Rydberg blockade on a 17-site patch of the triangular lattice, at detuning Δ = −1

17 atoms sit on a triangular grid of spacing 1 (dots are empty):
 1   .   .   .
   2   3   4
 .   5   6   7
   8   9  10
 .  11  12  13
  14  15  16
17   .   .   .
A radius of 1.9 blockades 55 pairs. No such pair may be doubly excited. In units of half the Rabi frequency, H = −Σ σˣᵢ − Δk on the allowed configurations, where k counts excited atoms and Δ = −1. Bound the lowest energy E₀.

Bounds, including those on Hψ/ψ, ⟨k⟩ and the cliques' levels, are rounded outwards (lower ones down, upper ones up). Widths come from the printed bounds.

Keeping the blockade only inside the cliques {1,2,3}, {4,6,7,10}, {5,8,9,11}, {12,13,15,16}, {14,17} enlarges the space, which can only lower the energy. Each clique is then a superatom whose drive grows as √size, with lowest level −(−1 + √(1 + 4×4))/2 > −1.562, −(−1 + √(1 + 4×3))/2 > −1.303 and −(−1 + √(1 + 4×2))/2 = −1, so E₀ ≥ −3×1.562 − 1.303 − 1 = −6.989.

Off-diagonal elements are ≤ 0, so E₀ ≥ min Hψ/ψ for any ψ > 0 (Barta). The N(k) configurations with k excitations leave at most F(k) atoms free to be excited. Take ψ = 0.43ᵏ. Then Hψ/ψ (last column) is lowest for an excited set that leaves the most free:
k | N | such a set | its free atoms | F | −k/0.43 + k − 0.43F ≥
0 | 1 | {} | {1…17} | 17 | −7.31
1 | 17 | {1} | {4…17} | 14 | −7.35
2 | 81 | {1,17} | {4…13,16} | 11 | −7.39
3 | 133 | {1,4,17} | {8,9,11,12,13,16} | 6 | −6.56
4 | 76 | {1,4,8,17} | {13,16} | 2 | −6.17
5 | 13 | {1,4,8,13,17} | {} | 0 | −6.63
So this ψ gives E₀ ≥ −7.39. From above, ψ = 0.35ᵏ weights the rows by N×0.1225ᵏ ≈ 1, 2.08, 1.22, 0.244, 0.0171, 0.000359. The unrounded weights give ⟨k⟩ ≥ 1.166, so E₀ ≤ −(−1 + 2/0.35)⟨k⟩ ≤ −5.49.

Now let ψ be any function of k. Barta gives E₀ ≥ −7.13 if every ratio r(k) = ψ(k+1)/ψ(k) has F(k)r(k) ≤ 7.13 + k − k/r(k−1). Rounding each down:
  r(0) = 7.13/17 → 0.419
  r(1) = (7.13 + 1 − 1/0.419)/14 → 0.41
  r(2) = (7.13 + 2 − 2/0.41)/11 → 0.386
  r(3) = (7.13 + 3 − 3/0.386)/6 → 0.392
  r(4) = (7.13 + 4 − 4/0.392)/2 → 0.462
and finally 7.13 + 5 − 5/0.462 ≈ 1.3 ≥ 0. This is a tridiagonal eigenproblem with squared off-diagonals (k+1)F(k) = 17, 28, 33, 24, 10. Rayleigh's upper bound replaces F(k) by its mean (k+1)N(k+1)/N(k), giving 17, 2²×81/17 ≈ 19.1, 3²×133/81 ≈ 14.8, 4²×76/133 ≈ 9.14, 5²×13/76 ≈ 4.28.

Or each excited atom brings its own factor:
atoms | neighbours | factor | true occupation ≈
1, 17 | 1: {2,3} | 0.52 | 0.18
2, 14 | 2: {1,3,5,6,8} | 0.43 | 0.08
4, 16 | 4: {3,5,6,7,10} | 0.43 | 0.11
7, 13 | 7: {3,4,6,9,10,13} | 0.38 | 0.08
3, 15 | 3: {1,2,4,5,6,7,9} | 0.37 | 0.04
8 | 8: {2,5,6,9,11,12,14} | 0.37 | 0.07
5, 11 | 5: {2,3,4,6,8,9,10,11} | 0.38 | 0.05
6, 12 | 6: {2,3,4,5,7,8,9,10,12} | 0.36 | 0.04
10 | 10: {4,5,6,7,9,11,12,13,16} | 0.37 | 0.03
9 | 9: {3,5,6,7,8,10,11,12,13,15} | 0.41 | 0.04
Of the 321 configurations, none is worse than the first of these three:
  none excited, all free: −2×0.52 − 4×0.43 − 4×0.37 − 4×0.38 − 2×0.36 − 0.41 ≥ −6.890
  {1,5,7,12,17} excited, none free: 5 − 2/0.52 − 2/0.38 − 1/0.36 ≥ −6.888
  {1,5,7,14,16} excited, none free: 5 − 1/0.52 − 2/0.38 − 2/0.43 ≥ −6.838
So E₀ ≥ −6.890, against −7.39 with one factor.

Barta's and Rayleigh's bounds, each optimized separately, with parameters counted after symmetry and widths relative to the 5.645 that driving provably gains:
  ψ(k), from the two tridiagonal eigenvalues (5 parameters): [−7.1206, −5.5162], 28%
  a factor per excited atom (10 parameters): [−6.8662, −5.6300], 22%
  × a function of k (14 parameters): [−6.1556, −5.6353], 9.2%
  × a factor per free atom (23 parameters): [−5.7031, −5.6446], 1.0%
  × pair factors at distance 2 in the blockade graph (51 parameters, 0.1 s): [−5.6645, −5.6449], 0.35%
  eigenvector (all 321 configurations): [−5.6451, −5.6450]

Elsewhere ψ(k) gives [−3.65, −3.19] at Δ = −4, [−9.17, −6.93] at Δ = 0, [−14.88, −12.26] at Δ = 2 and [−100.51, −100.21] at Δ = 20. For large Δ the ends approach −5Δ − 10/Δ and −5Δ − 4.28/Δ.